Sturmian bounds for H₁₃¹²⁺ as a capped hexagonal antiprism

Nuclei 1–6 (charge 1) are at height z = 0.5, 1 from the z axis, at azimuths 0°, 60°, …, 300°; nuclei 7–12 (charge 1) are at height z = −0.5, 1 from the z axis, at azimuths 30°, 90°, …, 330°; nucleus 13 (charge 1) is at (0,0,1.5). They are held fixed. An electron in ℝ³, at distances r₁, …, r₁₃ from them, has H = −½Δ − 1/r₁ − … − 1/r₁₃ in atomic units. We enclose its ground energy E.

Bounds are rounded outwards (lower ones down, upper ones up), and the ratios Mv/v up for E's lower bound and down for its upper one. Gaps and percentages of −E come from the printed bounds.

The point group C₆v makes the sites within {1–6} and {7–12} equivalent. The table gives the distances Rᵢⱼ, the potential of the other charges Zⱼ, and ⟨H⟩ (rounded up) in each nucleus's own 1s orbital. Distances, overlaps and matrices are shown rounded, but used unrounded.
site | to 1–6 | to 7–12 | to 13 | Σ Zⱼ/Rᵢⱼ | 1s energy
1 | 1 (×2), 1.73 (×2), 2 | 1.13 (×2), 1.73 (×2), 2.18 (×2) | 1.41 | 8.21 | −7.41
7 | 1.13 (×2), 1.73 (×2), 2.18 (×2) | 1 (×2), 1.73 (×2), 2 | 2.24 | 7.95 | −7.23
13 | 1.41 (×6) | 2.24 (×6) | – | 6.93 | −6.72
Site 1 gives E ≤ −7.41, and merging all 13 units of charge gives E ≥ −84.5.

In the inner product of −½Δ + k²/2, k/rᵢ = Σₙ Pᵢₙ/n, where Pᵢₙ projects on the n² Sturmians of shell n about site i (hydrogen orbitals, all with exponent k). So H ≥ −k²/2 exactly when K = Σ ZᵢPᵢₙ/n is at most k (Birman–Schwinger). Past shell N, replacing 1/n by 1/(N+1) raises K and gives a lower bound on E, while replacing it by 0 gives an upper bound. As Σₙ Pᵢₙ = 1, either leaves a finite matrix.

For N = 1, K ≤ 6.5 + ½Σ ZᵢPᵢ₁, and that sum's nonzero eigenvalues are those of Mᵢⱼ = S(Rᵢⱼ)Zⱼ, with the overlap S(R) = (1+kR)e^(−kR). For a positive v, the top one lies between the least and greatest (Mv)ᵢ/vᵢ (Collatz–Wielandt). At k = 7.1, S(1) = 0.0067, S(1.13) = 0.0030 and the rest are under 0.0005. With v = 1 the greatest ratio is 1.021. So K ≤ 6.5 + 1.021/2 ≤ 7.1, and E ≥ −25.205.
For the upper bound, K ≥ Σ ZᵢPᵢ₁. At k = 2.45, S(1) = 0.298, S(1.13) = 0.238, S(1.41) = 0.140, S(1.73) = 0.075, S(2) = 0.044, S(2.18) = 0.031 and S(2.24) = 0.027. Here are M, with its columns summed over equivalent sites, and a v:
M | 1–6 | 7–12 | 13 | v | Mv/v
1 | 1.790 | 0.688 | 0.140 | 2 | 2.548
7 | 0.688 | 1.790 | 0.027 | 2 | 2.491
13 | 0.838 | 0.162 | 1 | 1 | 3.000
So K reaches 2.491 ≥ 2.45, and E ≤ −3.00125.

More shells, with k tuned, give these bounds in interval arithmetic. Only functions invariant under C₆v are needed, as the ground state is positive.
N | functions | tail 13/(N+1) | lower | upper | gap/(−E) | time
1 | 3 | 13/2 | −24.6 | −3.0 | 220% | 30 ms
2 | 11 | 13/3 | −13.2 | −5.3 | 80% | 30 ms
3 | 26 | 13/4 | −10.5 | −7.4 | 32% | 20 ms
4 | 50 | 13/5 | −9.94 | −8.92 | 10% | 30 ms
6 | 133 | 13/7 | −9.833 | −9.777 | 0.57% | 50 ms
8 | 279 | 13/9 | −9.824 | −9.806 | 0.18% | 0.1 s
12 | 827 | 1 | −9.8189 | −9.8135 | 0.055% | 0.8 s
16 | 1833 | 13/17 | −9.8179 | −9.8156 | 0.023% | 6.1 s
From N = 8 to 16 the gap falls like N^−3.0. The upper bound passes site 1's −7.41 by N = 4. An uncertified Ritz calculation in 595 Gaussians gives −9.8170.

A cut only misprices the weight beyond it. Here, uncertified, are the N = 16 trial state's weights ⟨Pᵢₙ⟩ in percent, the Gaussians' ⟨1/rᵢ⟩ = −∂E/∂Zᵢ, and the same derivative of the N = 2 lower bound.
site | n=1 | 2 | 3 | 4 | 5 | 6 | n>6 | ⟨1/rᵢ⟩ | at N=2
1 | 6.3 | 19.1 | 30.5 | 26.5 | 12.9 | 3.6 | 1.1 | 0.899 | 1.79
7 | 4.5 | 15.7 | 28.8 | 28.9 | 16.0 | 4.8 | 1.3 | 0.834 | 1.77
13 | 1.3 | 7.3 | 22.3 | 34.4 | 25.0 | 7.7 | 2.0 | 0.689 | 1.52
So ⟨−½Δ⟩ ≈ −9.817 + 6×0.899 + 6×0.834 + 0.689 ≈ 1.3. Cutting only some sites from 12 shells to 2 drops the lower bound from −9.819 to −11.00 for {7–12} (12% of −E), −10.77 for {1–6} (9.7%) and −10.04 for {13} (2.3%).

Multiplying every length by t, at N = 12, with the nuclear repulsion U ≥ 51.95/t:
t | E | gap/(−E) | E + U at least
0.25 | [−29.3423, −29.3386] | 0.013% | 178
0.5 | [−17.5276, −17.5233] | 0.025% | 86.3
0.75 | [−12.5664, −12.5616] | 0.038% | 56.7
1 | [−9.8189, −9.8135] | 0.055% | 42.1
1.25 | [−8.0688, −8.0627] | 0.076% | 33.4
1.5 | [−6.8547, −6.8477] | 0.10% | 27.7
2 | [−5.2785, −5.2693] | 0.17% | 20.6
E rises with t (Lieb–Simon), so each row's lower bound holds out to the next, starting from −84.5 at t = 0. That keeps E + U above hydrogen's −0.5 for all t ≤ 2.